Freezing one spin at a time: a lower bound for a C₁₂H₈ hydrocarbon with two squares and one heptagon in the Hubbard model

The molecule is C₁₂H₈, with the SMILES C=C1C=C2C1=CC=CC1=CC=C12. Its 12 carbons, numbered in that order, have one π orbital each, and the 14 bonds are 1–2–…–12, 2–5, 4–12 and 9–12. The Hamiltonian is H = −Σ tᵢⱼhᵢⱼ + U Σ nᵢ↑nᵢ↓, where hᵢⱼ = Σσ (c†ᵢσ cⱼσ + h.c.) hops along a bond. The hopping tᵢⱼ is 1.1 on 1–2, 3–4, 5–6 and 7–8, 0.9 on 2–3, 2–5, 4–5, 4–12, 6–7 and 8–9, and 1 on the other bonds, with U = 2.

We bound E₀, the lowest energy of this finite lattice model with 12 π electrons, from below using only 12×12 matrices.

Bounds are rounded outwards (lower ones down, upper ones up), unless marked “about”. Gaps and percentages come from the printed numbers.

The Hückel levels are −2.450, −2.018, −1.528, −0.920, −0.675, 0 (twice), 0.759, 0.868, 1.427, 2.136 and 2.401, so 12 free electrons leave an open shell, with two in the two orbitals at 0. Minimizing the one-body part and the interaction separately gives about −15.18. From above, the best determinant found, which breaks spin symmetry with |n↑ − n↓| up to 0.58, gives −9.621 and a Lanczos vector of spin 0 over 853,776 determinants gives E₀ ≤ −10.363, a correlation energy of 0.742.

Every multiplet has a state with six electrons of each spin. Write H = H↑ + H↓, where H↑ has the up spins' one-body terms and half of the interaction. The down electrons don't move in H↑ (a Falicov–Kimball model), so its minimum is found by freezing them on six atoms, raising those by 1, and filling the lowest six levels. H↓ has the same minimum. There are 924 patterns, and all were bounded in interval arithmetic in 0.07 s. These are the lowest eight and the highest two. A bond is cut if just one of its ends holds a frozen electron.

frozen on | equivalent patterns | bonds cut | moving electrons there | energy ≥
{2, 4, 5, 7, 9, 11} | 1 | 12 | 1.68 | −5.5014
{1, 3, 6, 8, 10, 12} | 1 | 12 | 1.69 | −5.4929
{2, 4, 6, 7, 9, 11} | 1 | 13 | 1.67 | −5.4805
{1, 3, 5, 8, 10, 12} | 1 | 13 | 1.67 | −5.4713
{2, 4, 6, 8, 10, 12} | 1 | 13 | 1.64 | −5.4611
{1, 4, 5, 7, 9, 11} | 1 | 12 | 1.72 | −5.4521
{1, 3, 5, 7, 9, 11} | 1 | 13 | 1.65 | −5.4513
{2, 4, 6, 8, 9, 11} | 1 | 13 | 1.64 | −5.4463
{1, 2, 5, 6, 10, 11} | 1 | 5 | 2.40 | −4.8818
{1, 2, 7, 8, 10, 11} | 1 | 6 | 2.36 | −4.8801

With {2, 4, 5, 7, 9, 11} frozen, the filled levels are −1.930, −1.486, −1.131, −0.558, −0.396 and 0, and the next is 0.896. Before rounding, the filled levels add up to the table's first energy, so E₀ ≥ 2×(−5.5014) = −11.0028. That closes 87% of the distance from −15.18 to the upper bound and leaves 86% of the correlation energy.

Nothing yet makes the frozen and the moving electrons share one density, as the two spins do at Sᶻ = 0 in any multiplet. Adding Σ wᵢ(nᵢ↑ − nᵢ↓) to H↑ and subtracting it from H↓ leaves H unchanged, and keeps the halves mirror images. A moving electron now pays wᵢ and a frozen one −wᵢ. The table gives densities per spin and atom for the pattern above, each rounded on its own, and tuned values of w, with w₁ = 0.

atom | frozen | moving | trial state | w
1 | 0 | 0.74 | 0.50 | 0
2 | 1 | 0.33 | 0.50 | 0.01
3 | 0 | 0.70 | 0.51 | 0.04
4 | 1 | 0.32 | 0.50 | 0.03
5 | 1 | 0.29 | 0.50 | −0.01
6 | 0 | 0.66 | 0.50 | −0.02
7 | 1 | 0.27 | 0.50 | −0.01
8 | 0 | 0.69 | 0.50 | −0.02
9 | 1 | 0.25 | 0.50 | 0.01
10 | 0 | 0.78 | 0.50 | 0.05
11 | 1 | 0.22 | 0.50 | 0.01
12 | 0 | 0.74 | 0.50 | −0.01

lowest patterns now | bonds cut | filled levels' sum ≥ | Σw over the pattern | energy ≥
{2, 4, 5, 7, 9, 11} | 12 | −5.4572 | 0.04 | −5.4972
{1, 3, 6, 8, 10, 12} | 12 | −5.4565 | 0.04 | −5.4965
{1, 3, 5, 8, 10, 12} | 13 | −5.4411 | 0.05 | −5.4911
{1, 3, 5, 7, 10, 12} | 13 | −5.4090 | 0.06 | −5.4690
{2, 4, 6, 8, 10, 12} | 13 | −5.4244 | 0.04 | −5.4644
{2, 4, 6, 7, 9, 11} | 13 | −5.4299 | 0.03 | −5.4599

So E₀ ≥ 2×(−5.4972) = −10.9944, and the gap shrinks by 1%, to 85% of the correlation energy. For other U and electron numbers N the same steps give:

U | N | a lowest pattern at w = 0 | bonds cut | E₀ ≥ | with tuned w | E₀ ≤ (determinant)
−4 | 12 | {1, 3, 5, 7, 9, 11} | 13 | −32.305 | −32.298 | −29.865
0.5 | 12 | {2, 4, 5, 7, 9, 11} | 12 | −13.973 | −13.969 | −13.751
4 | 12 | {2, 4, 6, 8, 10, 12} | 13 | −8.305 | −8.301 | −5.862
8 | 12 | {2, 4, 6, 8, 10, 12} | 13 | −5.416 | −5.415 | −3.145
16 | 12 | {2, 4, 6, 8, 10, 12} | 13 | −3.055 | −3.055 | −1.601
2 | 10 | {1, 3, 9, 11, 12} | 7 | −12.268 | −11.895 | −10.946
2 | 14 | {2, 4, 5, 6, 7, 8, 10} | 7 | −8.260 | −7.873 | −6.938